Making a bootstrap see the offset charge of a loop of four Josephson junctions

Superconducting islands 1, 2 and 3 and the ground, 0, are joined by the junctions 1–0 (area 0.5), 1–3 (area 0.5), 2–0 and 2–3 (flux phase π). A junction of the default area, 1, has capacitance C and Josephson energy 1, in units of e²/2C. H = 4(n − g)ᵀc⁻¹(n − g) + V, where c is the capacitance matrix in units of C, nⱼ = −i ∂/∂φⱼ counts Cooper pairs, with no cut-off, the offset charges are g = (0.1, 0.5, 0.5), and
  V = −0.5 cos φ₁ − cos φ₂ − 0.5 cos(φ₁ − φ₃) + cos(φ₂ − φ₃).
Bound the ground energy E₀.

Bounds, including those on the charging energy, ε and the shift, are rounded outwards (lower ones down, upper ones up). Gaps and percentages come from the printed numbers.

Here c = [1, 0, −0.5; 0, 2, −1; −0.5, −1, 1.5], so the charging energy at g = 0 is (16n₁² + 8n₁n₂ + 16n₁n₃ + 10n₂² + 16n₂n₃ + 16n₃²)/3. With the offsets it is (800n₁² + 400n₁n₂ + 800n₁n₃ + 500n₂² + 800n₂n₃ + 800n₃² − 760n₁ − 940n₂ − 1280n₃ + 593)/150. With uⱼ = exp(iφⱼ), n − g has the same commutators as n, so squares alone can't prove more than the ground energy at g = 0. But charges are integers, which makes each of these products P nonnegative:
  n₁(n₁ − 1), n₂(n₂ − 1), n₃(n₃ − 1), (n₁ + n₂)(n₁ + n₂ − 1), (n₁ + n₃)(n₁ + n₃ − 1), (n₂ + n₃ − 1)(n₂ + n₃ − 2), (n₁ − n₃)(n₁ − n₃ + 1), (n₁ − n₂)(n₁ − n₂ + 1), (n₂ − n₃)(n₂ − n₃ − 1), (n₁ + n₂ + n₃ − 1)(n₁ + n₂ + n₃ − 2)

Subtracting
  0.5n₁(n₁ − 1) + 1.4n₃(n₃ − 1) + 0.9(n₁ + n₃)(n₁ + n₃ − 1) + 0.1(n₁ + n₂ + n₃ − 1)(n₁ + n₂ + n₃ − 2)
leaves the charging energy (575n₁² + 370n₁n₂ + 500n₁n₃ + 485n₂² + 770n₂n₃ + 440n₃² − 505n₁ − 895n₂ − 890n₃ + 563)/150, which is at least 0.5982 for all real n. Its offset can only raise the energy, so E₀ ≥ 0.5982 + min ε, where ε is the local energy of any exp F under (115n₁² + 74n₁n₂ + 100n₁n₃ + 97n₂² + 154n₂n₃ + 88n₃²)/30 + V. Take
  F = 0.08 cos φ₁ + 0.24 cos φ₂ + 0.09 cos(φ₁ − φ₃) − 0.49 cos(φ₂ − φ₃)
  ∂₁F = −0.08 sin φ₁ − 0.09 sin(φ₁ − φ₃)
  ∂₂F = −0.24 sin φ₂ + 0.49 sin(φ₂ − φ₃)
  ∂₃F = 0.09 sin(φ₁ − φ₃) − 0.49 sin(φ₂ − φ₃)
  ε = (−146006 − 116000 cos φ₁ − 134400 cos φ₂ + 37680 cos φ₃ + 7360 cos 2φ₁ + 14208 cos(φ₁ + φ₂) − 114600 cos(φ₁ − φ₃) − 15972 cos(φ₁ − φ₂) + 55872 cos 2φ₂ + 296200 cos(φ₂ − φ₃) + 9360 cos(2φ₁ − φ₃) − 7088 cos(φ₁ + φ₂ − φ₃) − 10192 cos(φ₁ − φ₂ + φ₃) + 17280 cos(φ₁ − φ₂ − φ₃) − 47040 cos(2φ₂ − φ₃) + 8343 cos(2φ₁ − 2φ₃) + 1764 cos(φ₁ + φ₂ − 2φ₃) + 74431 cos(2φ₂ − 2φ₃))/600000
A sum of squares proves ε ≥ −0.91, so E₀ ≥ −0.3118. On the charge states (0, −1, 1), (0, 0, 0), (0, 0, 1), (0, 1, 0), (0, 1, 1), (0, 2, 0),
  H = [5.02, 0.5, −0.5, 0, 0, 0; 0.5, 593/150, 0, −0.5, 0, 0; −0.5, 0, 113/150, 0.5, −0.5, 0; 0, −0.5, 0.5, 1.02, 0, −0.5; 0, 0, −0.5, 0, 473/150, 0.5; 0, 0, 0, −0.5, 0.5, 713/150],
and the vector (0.12, −0.12, 1, −0.76, 0.19, −0.1) gives E₀ ≤ 0.220.

Level L imposes ⟨O†O⟩ ≥ 0 on products of up to L of V's exponentials, or up to L − 1 and one charge, and ⟨O†PO⟩ ≥ 0 on products of up to L − 1. The duals are checked exactly. The gap is the distance to the best upper bound, relative to the shift E₀(g) − E₀(0) ≈ 0.477.

L | free moments | lower bound without P | with P | gap | seconds
1 | 38 | −0.56 | −0.20 | 0.73 | 0.06
2 | 340 | −0.3352 | 0.1394 | 0.015 | 8

A trial state with all |nⱼ| ≤ 9 gives E₀ ≤ 0.1464. At g = 0, the last bound without P and a similar trial state put E₀(0) in [−0.3352, −0.3305], so the shift lies in [0.4699, 0.4816]. At level 2 the heaviest term with P is about 1.0 O†PO, with P = n₃(n₃ − 1) and O ≈ 1 + 0.1u₂⁻¹ + 0.1u₂u₃⁻¹ + 0.1u₂⁻¹u₃, rounded to tenths and without any smaller terms.

kept at level 2 (selected cases) | lower bound | part of the full gain
no P | −0.3352 | 0%
only ⟨P⟩ ≥ 0 | 0.0138 | 73.5%
only single islands' P | 0.1110 | 94.0%
only P = n₁(n₁ − 1) | −0.2961 | 8.2%
only P = n₂(n₂ − 1) | −0.0863 | 52.4%
only P = n₃(n₃ − 1) | 0.0550 | 82.2%
only P = (n₁ + n₂)(n₁ + n₂ − 1) | −0.1902 | 30.6%
only P = (n₁ + n₃)(n₁ + n₃ − 1) | −0.0091 | 68.7%
only P = (n₂ + n₃ − 1)(n₂ + n₃ − 2) | −0.3352 | 0%
only P = (n₁ + n₂ + n₃ − 1)(n₁ + n₂ + n₃ − 2) | −0.3131 | 4.7%
everything | 0.1394 | 100%

The last optimum without P has ⟨n⟩ = g, and its least ⟨P⟩ is ⟨n₃(n₃ − 1)⟩ = −0.21, which no integer charge allows.

As the first offset varies:

g₁ | E₀, from level 2 and a trial state
0 | [0.1081, 0.1142]
0.2 | [0.2383, 0.2464]
0.3 | [0.4117, 0.4218]
0.4 | [0.664, 0.678]